Bose–Bose mixture on the diamond lattice at filling 1/2 + 1/2

Each site of the infinite diamond lattice holds any number of bosons a and b, with n = n_a + n_b. A site has 4 neighbours.
H = −Σ_⟨ij⟩ K_ij + Σ u_i, with K_ij = a_i†a_j + b_i†b_j + h.c. and u = (3/2)n_a(n_a − 1) + (3/2)n_b(n_b − 1) + ¾n_a n_b.
Bound e, the lowest energy per site at mean density ⟨n_a⟩ = 1/2 and ⟨n_b⟩ = 1/2.

Bounds and percentage ranges are rounded outwards (lower ends down, upper ends up), and the tail's coefficients down. Gaps and other percentages come from the printed numbers.

Anderson's bound writes H as a sum of overlapping cluster Hamiltonians h, each at least its lowest level. A chemical potential handles the density: replacing u by v = u + 2.3n shifts e by 2.3. Each h conserves N = Σ n, so small N can be diagonalized (levels at or near the minimum are rounded down, to certified floors). For the tail of large N, h is bounded by a sum of one-site floors, since ±K_ij ≤ n_i + n_j, and minimizing over the composition gives u ≥ (15/16)n² − (3/2)n.
A bond has h = −K₁₂ + ¼(v₁ + v₂). On |a, b⟩, |ab, 0⟩ (symmetrized) it is [1.15, −2; −2, 1.3375]. For N = 0…5 the lowest levels, with their (N_a, N_b), are 0, −0.425 (1, 0), −0.7585 (1, 1), −0.751 (2, 1), −0.65 (2, 2), −0.191 (3, 2). For whole n the floor is 0.23437n² − 0.8n ≥ 0.6n − 2.09067 on each end, so h ≥ 0.6N − 4.18134, which is at least −0.5814 from N = 6 on. So e ≥ −2.3 + 2 × (−0.7585) ≥ −3.817.

For the star of bonds around a site, let h be 0.57u + 1.31n at the centre, plus the mean of 0.43u + 1.4n − 2K over its 4 neighbours. For N = 0…8 the lowest levels, with their (N_a, N_b), are 0, −0.279 (1, 0), −0.518 (1, 1), −0.638 (2, 1), −0.7316 (2, 2), −0.7318 (3, 2), −0.709 (3, 3), −0.602 (4, 3), −0.473 (4, 4), and none is below −0.263 from there to N = 14. For whole n the floor is 0.53437n² − 1.545n ≥ 0.39n − 1.73252 on the centre and 0.10078n² − 0.31125n ≥ 0.39n − 1.19673 on each of 4 tips, so h ≥ 0.39N − 6.51944, which is at least −0.6695 from N = 15 on. The stars add up to H with u replaced by u + 2.71n, so e ≥ −2.71 − 0.7318 ≥ −3.442.

Trial states bound e from above. The best Gutzwiller product of one-site states that was found has probabilities P(0), P(1), … ≈ 0.311, 0.434, 0.205, 0.045, 0.005, <0.001, … with |⟨a⟩| = 0.70 and |⟨b⟩| = 0.70. From its unrounded amplitudes, on-site energy 0.6141 and hopping −3.8667 give e ≤ −3.252. Products of clusters of 2 sites, holding 1/4 of the bonds, give −3.259.

In the table, a cluster's bonds first have equal weights within a class, each with its share of its ends. Then each u, n_a, n_b and bond gets its own weight. The chemical potential is optimized for every entry. Sectors up to the listed N are certified one by one, on symmetric states, which hold the lowest level by Perron–Frobenius. Gaps from the reweighted bounds to −3.259 are relative to T = 3.86, the size of the hopping energy in the cluster product.
clusters | sites | N ≤ | states in the largest sector | e ≥ (equal) | e ≥ (reweighted) | gap | seconds
bonds | 2 | 18 | 50 | −3.817 | −3.817 | 14% | 0.6
pairs of adjacent bonds | 3 | 10 | 225 | −3.562 | −3.561 | 7.8% | 0.8
stars | 5 | 15 | 8579 | −3.444 | −3.442 | 4.7% | 7

For the stars, leaving the weights of n or of u unoptimized gives −3.442 or −3.443. With all weights free, also making equivalent sites agree on every P(n) up to n = 4 adds nothing visible. At the reweighted optimum (−3.442) the 5-site cluster has N = 5, and P(n) ≈ 0.288, 0.463, 0.213, 0.034, 0.002, <0.001, … on a site of degree 4, against 0.310, 0.436, 0.205, 0.044, 0.005, <0.001, … in the cluster product. Thus −3.442 ≤ e ≤ −3.259, and the Gutzwiller bound is too high by 0.18% to 5.0% of T.

With the hopping scaled by s, using reweighted pairs of adjacent bonds:
s | e ≥ | Gutzwiller e ≤
1/4 | −0.674 | −0.497
1/2 | −1.608 | −1.361
3/4 | −2.578 | −2.293
5/4 | −4.550 | −4.224
3/2 | −5.542 | −5.203
2 | −7.532 | −7.175
As e is concave in s, the true hopping energy at s = 1 is at least (−7.532 + 3.259)/1 = −4.273 and at most (−3.259 + 0.674)/0.75 < −3.446.